A wire network of nine cells at flux 3/8 per square

· · 1 1
2 3 3 4
5 3 6 ·
7 8 9 ·

Equal digits mark the unit squares of one cell, and thin wires follow the cells' outlines. With f = 3/8 flux quanta per square, bound the lowest eigenvalue λ of (−i d/ds − a)², where a is the vector potential along a wire and junctions are Kirchhoff. In a superconductor, λ sets the Little–Parks shift of Tc.

Bounds are rounded outwards (lower ones down, upper ones up). Percentages come from the printed bounds.

From the picture's lower left corner, the junctions are at A(1, 3), B(2, 3), C(3, 3), D(4, 3), E(0, 2), F(1, 2), G(3, 2), H(0, 1), I(1, 1), J(2, 1), K(3, 1), L(1, 0), M(2, 0). A ring of length P whose flux is δ from an integer costs at least (2πδ/P)². Share out each wire's kinetic energy among rings:

cells enclosed | wires | P | flux | level | share | share×level ≥
1 | BC BD CD | 6 | 3/4 | π²/144 | 2/3 | 0.0456
2 | AE AF EF | 4 | 3/8 | 9π²/256 | 1/6 | 0.0578
4 | CD CG DG | 4 | 3/8 | 9π²/256 | 1/6 | 0.0578
5 | EF EH FI HI | 4 | 3/8 | 9π²/256 | 1/6 | 0.0578
6 | GJ GK JK | 4 | 3/8 | 9π²/256 | 1/6 | 0.0578
7 | HI HL IL | 4 | 3/8 | 9π²/256 | 1/6 | 0.0578
8 | IJ IL JM LM | 4 | 3/8 | 9π²/256 | 1/6 | 0.0578
9 | JK JM KM | 4 | 3/8 | 9π²/256 | 1/6 | 0.0578
3, 6 | AB AF BC CG FI GK IJ JK | 8 | 3/2 | π²/64 | 1/3 | 0.0514
6, 7, 8, 9 | GJ GK HI HL IJ KM LM | 10 | 3/2 | π²/100 | 1/6 | 0.0164
1, 2, 3, 4, 5, 6, 7, 8, 9 | AB AE BD DG EH GK HL KM LM | 16 | 9/2 | π²/256 | 1/3 | 0.0128

No wire's shares may exceed 1 in all, and each wire collects share×level from every ring through it. The phase θ is for later.

wire | cells beside it | ℓ | θ = 2πf∫x dy | share used | cost per probability
AB | 3 | 1 | 0 | 2/3 | 0.0514 + 0.0128 = 0.0642
AE | 2 | 2 | 0 | 1/2 | 0.0578 + 0.0128 = 0.0706
AF | 2, 3 | 1 | −3π/4 | 1/2 | 0.0578 + 0.0514 = 0.1092
BC | 1, 3 | 1 | 0 | 1 | 0.0456 + 0.0514 = 0.0970
BD | 1 | 4 | −3π/2 | 1 | 0.0456 + 0.0128 = 0.0584
CD | 1, 4 | 1 | 0 | 5/6 | 0.0456 + 0.0578 = 0.1034
CG | 3, 4 | 1 | −9π/4 | 1/2 | 0.0578 + 0.0514 = 0.1092
DG | 4 | 2 | −3π | 1/2 | 0.0578 + 0.0128 = 0.0706
EF | 2, 5 | 1 | 0 | 1/3 | 0.0578 + 0.0578 = 0.1156
EH | 5 | 1 | 0 | 1/2 | 0.0578 + 0.0128 = 0.0706
FI | 3, 5 | 1 | −3π/4 | 1/2 | 0.0578 + 0.0514 = 0.1092
GJ | 3, 6 | 2 | −3π/2 | 1/3 | 0.0578 + 0.0164 = 0.0742
GK | 6 | 1 | −9π/4 | 1 | 0.0578 + 0.0514 + 0.0164 + 0.0128 = 0.1384
HI | 5, 7 | 1 | 0 | 1/2 | 0.0578 + 0.0578 + 0.0164 = 0.1320
HL | 7 | 2 | 0 | 2/3 | 0.0578 + 0.0164 + 0.0128 = 0.0870
IJ | 3, 8 | 1 | 0 | 2/3 | 0.0578 + 0.0514 + 0.0164 = 0.1256
IL | 7, 8 | 1 | −3π/4 | 1/3 | 0.0578 + 0.0578 = 0.1156
JK | 6, 9 | 1 | 0 | 2/3 | 0.0578 + 0.0578 + 0.0514 = 0.1670
JM | 8, 9 | 1 | −3π/2 | 1/3 | 0.0578 + 0.0578 = 0.1156
KM | 9 | 2 | −9π/4 | 2/3 | 0.0578 + 0.0164 + 0.0128 = 0.0870
LM | 8 | 1 | 0 | 2/3 | 0.0578 + 0.0164 + 0.0128 = 0.0870

The cheapest wire bounds the whole, so λ ≥ 0.0584, set by BD. From above, London's trial state has constant modulus. If its phase winds (1, 0, 1, 0, 1, 0, 0, 1, 0) times around the cells, its loop currents 2πj obey Kirchhoff's equations, with lengths as resistances and winding − flux as the source:

6j₁ − j₃ − j₄ = 1 − 3/4
4j₂ − j₃ − j₅ = −3/8
−j₁ − j₂ + 8j₃ − j₄ − j₅ − 2j₆ − j₈ = 1 − 9/8
−j₁ − j₃ + 4j₄ = −3/8
−j₂ − j₃ + 4j₅ − j₇ = 1 − 3/8
−2j₃ + 4j₆ − j₉ = −3/8
−j₅ + 4j₇ − j₈ = −3/8
−j₃ − j₇ + 4j₈ − j₉ = 1 − 3/8
−j₆ − j₈ + 4j₉ = −3/8

Thus j ≈ (0.0182, −0.0745, −0.0412, −0.0995, 0.1182, −0.1396, −0.0363, 0.1117, −0.1007), and Σj×(right side) ≈ 0.3224. Times 4π², over the total length 29, this gives λ ≤ 0.4389. The windings (1, 0, 1, 0, 1, 0, 0, 0, 1) give the next-lowest value, 0.4389.

Solving on each wire gives an exact count. The levels below k² number Σ⌊kℓ/π⌋ plus the negative pivots of the Hermitian matrix with diagonal Σ cot kℓ and off-diagonals −Σexp(iθ)/sin kℓ.

Here every kℓ is below π, so only the pivots count.

k | pivots, A to M | count
0.4498 | 4.94, 2.84, 4.35, 0.886, 4.25, 3.32, 1.52, 3.20, 5.41, 4.52, 0.427, 1.49, 0.231 | 0
0.4499 | 4.94, 2.84, 4.35, 0.885, 4.25, 3.32, 1.51, 3.19, 5.40, 4.50, 0.384, 1.18, −0.826 | 1

The count gives 0.202320 ≤ λ ≤ 0.202411. The rings reach 29% of that upper bound, and London's exceeds it by 117%.

The three methods at this and other fields:

flux f | rings' bound, best shares | λ | London's bound | windings
1/12 | 0.0390 | 0.0851 to 0.0852 | 0.0956 | (0, 0, 0, 0, 0, 0, 0, 0, 0)
1/6 | 0.0771 | 0.139 to 0.140 | 0.143 | (0, 0, 1, 0, 0, 0, 0, 0, 0)
1/4 | 0.0869 | 0.241 to 0.242 | 0.305 | (1, 0, 1, 0, 0, 0, 0, 0, 0)
1/3 | 0.0524 | 0.213 to 0.214 | 0.410 | (1, 0, 1, 0, 1, 0, 0, 0, 1)
3/8 | 0.0593 | 0.202320 to 0.202411 | 0.439 | (1, 0, 1, 0, 1, 0, 0, 1, 0)
5/12 | 0.0560 | 0.194 to 0.195 | 0.452 | (1, 0, 1, 0, 1, 1, 0, 1, 0)
1/2 | 0.0951 | 0.189 to 0.190 | 0.455 | (1, 0, 1, 1, 1, 1, 0, 1, 0)